Saturation field of competing exchange on a bond-depleted body-centred cubic lattice, J = (1, 1, −1, 0.8)

Spins 1/2 sit on an infinite body-centred cubic lattice with 1/8 of its bonds removed. Its 3D cell has four sites (A1, A2, B1, B2), and A2(1,0,0) is A2 shifted by (1,0,0) cells. Each cell's 14 bonds form four symmetry classes:
class 1, J₁ = 1: A1–A2, A1–A2(1,0,0), A1–A2(0,−1,0), A1–A2(1,−1,0) (making sheets)
class 2, J₂ = 1: B1–B2, B1–B2(0,−1,0) (making chains)
class 3, J₃ = −1: A1–B1(1,0,0), A1–B2(0,−1,−1), A2–B1(1,0,−1), A2–B2(−1,0,0) (making chains)
class 4, J₄ = 0.8: A1–B1, A1–B2(1,−1,−1), A2–B1(0,0,−1), A2–B2 (making chains)
H = Σ J Sᵢ·Sⱼ − h Σ Sᶻᵢ counts each bond once, with ħ = 1. Bound h*, the least h at which the fully polarized state is a ground state.

Bounds are rounded outwards (lower ones down, upper ones up). Gaps come from the printed bounds.

Let p₁, p₂, p₃, p₄ average the singlet projector Π = 1/4 − S·S by class, and n average ν = 1/2 − Sᶻ. A cell's energy exceeds the polarized state's by −4p₁ − 2p₂ + 4p₃ − 3.2 p₄ + 4hn. Since 0 ≤ Πᵢⱼ ≤ νᵢ + νⱼ, and the antiferromagnetic couplings sum to 5.6 at A1 and 3.6 at B1, h* ≤ 5.6.

Give a magnon, or one flipped spin, the amplitudes u = 8, −8, 1, −1 on A1, A2, B1, B2, changing sign with each step along the third axis. A bond's Π is then (Δu)²/2, and by class Σ(Δu)² is 4 × 16² = 1024, 2 × 2² = 8, 4 × 7² = 196 and 4 × 7² = 196. So h* ≥ (1024 + 8 − 196 + 0.8 × 196)/(2 × 130) = 1241/325 > 3.818.

This optimized state lies below the polarized one for h under its entry, by interval arithmetic.
state | h* ≥
one magnon, with Bloch phases (0°, 0°, 180°) per cell | 3.819
A search for compact bound states of two, three or four magnons found none that beats one magnon.

Spread the coefficients of −4p₁ − 2p₂ + 4p₃ − 3.2 p₄ + 4hn over a cluster to make an operator W, perhaps with added terms whose weights cancel over equivalent places. If W ≥ 0, then summing its symmetry copies shows that no state lies below the polarized one, so h* ≤ h. Here is one of 12 clusters tried with tuned weights, the best trade-off of bound and simplicity in its size range:
I, a square with two of its 18 neighbours: A1, A2, B2, B1, A1(−1,0,0), A2(1,0,0)
The table has the best h at which a search by Newton's method certified each, to 0.001, with the number of free weights in brackets.
cluster | sites | equal weights | tuned weights | added pair terms | added three-site terms | gap relative to 3.819 | seconds
I | 6 | 6.048 | 3.820 (2) | 3.820 (4) | 3.820 (5) | 0.026% | 0.7

At h = 3.83, number the sites of I from 1 to 6 and share out these weights evenly:
Π, class 1, total −4: −1.1 over 1–2; −2.9 over 1–6, 2–5
Π, class 2, total −2: −2 over 3–4
Π, class 3, total 4: 4 over 3–6, 4–5
Π, class 4, total −3.2: −3.2 over 1–4, 2–3
ν, A sites, total 7.66: 6.5 over 1, 2; 1.16 over 5, 6
ν, B sites, total 7.66: 7.66 over 3, 4
With 1 to 6 flipped spins, W's lowest levels are 0.0041, 0.18, 1.1, 3.6, 8.8, 15. Interval Cholesky factorization proves W ≥ 0.0040 outside the polarized state, where it vanishes, so h* ≤ 3.83. The table's 3.820 comes from a separate certificate at that h, with the weights tuned to seven decimals.

The best upper bound is the table's entry for I with tuned weights, whose certificate isn't printed. So 3.819 ≤ h* ≤ 3.820. The two sides are only 0.001 apart.